Ising model on the stuffed honeycomb lattice, with J₁, J₁′, J₃ and h

The infinite stuffed honeycomb lattice consists of the integer points (x, y), of type A where x − y is divisible by 3 and B elsewhere, with metric R² = x² + xy + y². Each site has a spin σ = ±1, and H = Σ J σᵢσⱼ − Σ h σᵢ, counting each pair once, with couplings labelled by symmetry class.

class | R² | example | pairs per site
1 | 1 | (0,0) to (1,0), A–B | 2
1′ | 1 | (1,0) to (0,1), B–B | 1
3 | 4 | (0,0) to (2,0), A–B | 2

Bound the ground-state energy per site, E₀, for (J₁, J₁′, J₃, h) = (12, 13, 1, 11), (3, −1, −2, 6), (−4, 2, 1, 1), (−4, 1, −1, 1) and (3, 1, −1, 3).

With spatial averages M = ⟨σ⟩ and C = ⟨σᵢσⱼ⟩, the energy per site is E = 2J₁C₁ + J₁′C₁′ + 2J₃C₃ − (1/3)hM_A − (2/3)hM_B. An inequality that holds in every state of a small cluster can be averaged over all the cluster's symmetry images. That makes it a linear constraint on these moments in any configuration, periodic or not. Below, a, b, c, … are the values on a cluster's sites, in order, and brackets give the classes of their pairs. Each step adds a constraint that the last optimum violates, and minimizes E again. The steps were picked from a wider search, with the final certificate known.

For (12, 13, 1, 11), E = −(11/3)M_A − (22/3)M_B + 24C₁ + 13C₁′ + 2C₃. Term by term, E ≥ −50 at the moments (M_A, M_B, C₁, C₁′, C₃) = (1, 1, −1, −1, −1).
On the pair a (0,0), b (1,0) [types AB; in class 1], L₁ = ⟨(1−a)(1−b)⟩ = 1 − M_A − M_B + C₁ ≥ 0. It was −2 at the last optimum; now linear programming gives E ≥ −128/3 at (−1, 1, −1, −1, −1).
On (1,0), (0,1) [types BB; in class 1′], L₂ = ⟨(1−a)(1−b)⟩ = 1 − 2M_B + C₁′ ≥ 0. It was −2; now E ≥ −39 at (0, 0, −1, −1, −1).
On the equilateral triangle a (0,0), b (1,0), c (0,1) [types ABB; ab, ac in class 1; bc in 1′], ⟨(a+b+c)²⟩ = 3 + 4C₁ + 2C₁′ ≥ 1, as the sum is odd, so L₃ = 1 + 2C₁ + C₁′ ≥ 0. It was −2; now E ≥ −56/3 at (1, 0, 0, −1, −1).
On (0,0), (2,0) [types AB; in class 3], L₄ = ⟨(1−a)(1−b)⟩ = 1 − M_A − M_B + C₃ ≥ 0. It was −1; now E ≥ −50/3 at (1, 0, 0, −1, 0).
The certificate is E + 50/3 = (5/3)L₁ + (11/6)L₂ + (67/6)L₃ + 2L₄, in which no term is negative. From above, a search of periodic cells suggests σ = −1 on type A and σ = +1 on type B. Per cell 6 of 6, 0 of 3 and 6 of 6 pairs are antiparallel, and the moments are (−1, 1, −1, 1, −1), so E₀ = −50/3.
Relative to the ordering energy (a uniformly random configuration’s energy minus this one’s), 50/3, the gap went 200%, 156%, 134%, 12%, 0, and dropping one constraint reopens it to 20% (L₁), 22% (L₂), 134% (L₃) or 12% (L₄).

For (3, −1, −2, 6), E = −2M_A − 4M_B + 6C₁ − C₁′ − 4C₃. With L₁ to L₄, E ≥ −13 at (−1, 1, −1, 1, 1).
On the sites of L₄, L₅ = ⟨(1+a)(1−b)⟩ = 1 + M_A − M_B − C₃ ≥ 0. It was −2; now E ≥ −11 at (0, 0, −1, 1, 1).
On (0,0), (1,0), (2,0) [types ABB; ab in 1; bc in 1′; ac in 3], (a+b−c)² ≥ 1 gives L₆ = 1 + C₁ − C₁′ − C₃ ≥ 0. It was −2; now E ≥ −23/3 at (1/3, 1/3, −1/3, −1/3, 1).
On a (1,−1), b (0,0), c (1,0), d (2,0), e (0,1) [types BABBB; ab, bc, be in 1; ac, cd, ce in 1′; ad, ae, de in a further class 2, with R² = 3; bd in 3], ⟨(2a+3b+2c−d+2e−3)²⟩ = 31 − 18M_A − 30M_B + 36C₁ + 12C₁′ − 6C₃ ≥ 1, so L₇ = 5 − 3M_A − 5M_B + 6C₁ + 2C₁′ − C₃ ≥ 0. It was −4/3; now E ≥ −7 at (1/2, 1/2, 0, 0, 1).
The certificate is E + 7 = L₁ + (1/2)L₅ + 2L₆ + (1/2)L₇ + (1 − C₃). Take σ = −1 only at (0,0), (2,0), (0,2), with periods (2,2), (−2,4) (12-site 2×2 cell). Per cell 12 of 24, 6 of 12 and 0 of 24 pairs are antiparallel, which matches the optimum, so E₀ = −7.
Relative to the ordering energy, 7, the gap went 86%, 57%, 9.5%, 0, and dropping one constraint reopens it to 2.6% (L₁), 57% (L₆) or 9.5% (L₇). Dropping just L₅ costs nothing. For general couplings the multipliers are h − 2J₁ − J₁′ on L₁, (7h − 12J₁ − 6J₁′)/24 on L₅, (4J₁ − 2J₁′ − h)/4 on L₆, (4J₁ + 2J₁′ − h)/8 on L₇ and (6J₁′ + h − 12J₁ − 24J₃)/12 on (1 − C₃). Varying h alone, the proof holds for 5 ≤ h ≤ 10. Above 10 the structure is beaten by σ = +1 everywhere, with moments (1, 1, 1, 1, 1).

For (−4, 2, 1, 1), E = −(1/3)M_A − (2/3)M_B − 8C₁ + 2C₁′ + 2C₃. With L₁ to L₇, E ≥ −12 at (0, 0, 1, −1, −1).
On the sites of L₃, (b+c−a)² ≥ 1 gives L₈ = 1 − 2C₁ + C₁′ ≥ 0. It was −2; now E ≥ −25/3 at (−1, 1, 1, 1, −1).
On the sites of L₁, L₉ = ⟨(1+a)(1−b)⟩ = 1 + M_A − M_B − C₁ ≥ 0. It was −2; now E ≥ −8 at (0, 0, 1, 1, −1).
On the sites of L₆, (a−b+c)² ≥ 1 gives L₁₀ = 1 − C₁ − C₁′ + C₃ ≥ 0. It was −2; now E ≥ −49/9 at (−1/3, 1/3, 1/3, −1/3, −1).
On the sites of L₇, ⟨(2a−3b+2c−d+2e−1)²⟩ = 23 + 6M_A − 10M_B − 36C₁ + 12C₁′ + 6C₃ ≥ 1, so L₁₁ = 11 + 3M_A − 5M_B − 18C₁ + 6C₁′ + 3C₃ ≥ 0. It was −8/3; now E ≥ −16/3 at (0, 0, 1/3, −1/3, −1).
The certificate is E + 16/3 = (11/24)L₄ + 3L₈ + (5/4)L₁₀ + (1/24)L₁₁ + (1/6)(1 + C₃). Take σ = −1 only where x − y ≡ 0, 1, 5 mod 6 (6-site cell). Per cell 4 of 12, 4 of 6 and 12 of 12 pairs are antiparallel, which matches the optimum, so E₀ = −16/3.
Relative to the ordering energy, 16/3, the gap went 125%, 56%, 50%, 2.1%, 0, and dropping one constraint reopens it to 10% (L₄), 56% (L₈), 47% (L₁₀) or 2.1% (L₁₁). The simpler choice of σ = +1 everywhere has moments (1, 1, 1, 1, 1), so the certificate's nonzero term is 1 + C₃ = 2, and it lies (1/6)·2 = 1/3 above the lower bound.

For (−4, 1, −1, 1), E = −(1/3)M_A − (2/3)M_B − 8C₁ + C₁′ − 2C₃. With L₁ to L₁₁, E ≥ −10 at (1, 1, 1, 1, 1).
The certificate is E + 10 = (1/3)L₂ + (2/3)L₈ + (1/3)(1 − M_A) + (20/3)(1 − C₁) + 2(1 − C₃). Take σ = +1 everywhere. Per cell 0 of 6, 0 of 3 and 0 of 6 pairs are antiparallel, which matches the optimum, so E₀ = −10.
Relative to the ordering energy, 10, dropping one constraint reopens the gap to 3.3% (L₈). Dropping just L₂ costs nothing. As C₁′ = 1 + L₈ − 2(1 − C₁), and C₁′ ≤ 1 always, any configuration within ε of E₀ has 1 − (3/10)ε ≤ C₁′ ≤ 1.

For (3, 1, −1, 3), E = −M_A − 2M_B + 6C₁ + C₁′ − 2C₃. With L₁ to L₁₁, E ≥ −29/6 at (1/6, 1/6, −1/3, −1/3, 1).
On the sites of L₇, ⟨(2a+3b+2c−d+2e−1)²⟩ = 23 − 6M_A − 10M_B + 36C₁ + 12C₁′ − 6C₃ ≥ 1, so L₁₂ = 11 − 3M_A − 5M_B + 18C₁ + 6C₁′ − 3C₃ ≥ 0. It was −4/3; now E ≥ −9/2 at (1/4, 1/4, −1/4, −1/4, 1).
On a (0,0), b (1,0), c (2,0), d (0,1), e (1,1) [types ABBBA], add these lines, whose means follow the arrows:
  −(a + e) → −2M_A
  −(b + d) → −2M_B
  ab + ad + be + ce + de → 5C₁
  bd → C₁′
  −ac → −C₃
Over 2⁵ states the least sum is −3, so L₁₃ = 3 − 2M_A − 2M_B + 5C₁ + C₁′ − C₃ ≥ 0. It was −1/2; now E ≥ −13/3 at (0, 0, −1/3, −1/3, 1).
The certificate is E + 13/3 = (5/6)L₃ + (1/2)L₅ + (7/12)L₆ + (3/4)L₁₃ + (1/6)(1 − C₃). Take σ = −1 only where x + y ≡ 0 mod 2 (6-site cell). Per cell 8 of 12, 4 of 6 and 0 of 12 pairs are antiparallel, which matches the optimum, so E₀ = −13/3.
Relative to the ordering energy, 13/3, the gap went 12%, 3.8%, 0, and dropping one constraint reopens it to 3.8% (L₅), 27% (L₆) or 3.8% (L₁₃). Dropping just L₃ costs nothing. For general couplings the multipliers are (4J₁ + 2J₁′ − 3h)/6 on L₃, h/6 on L₅, (8J₁ − 8J₁′ − 3h)/12 on L₆, h/4 on L₁₃ and (4J₁′ − 4J₁ − 12J₃ − h)/6 on (1 − C₃). Varying J₁′ alone, the proof holds for 3/4 ≤ J₁′ ≤ 15/8. Below 3/4 the structure is beaten by σ = −1 on type A and σ = +1 on type B, with moments (−1, 1, −1, 1, −1).

The searches whose results were kept took 0.6 s.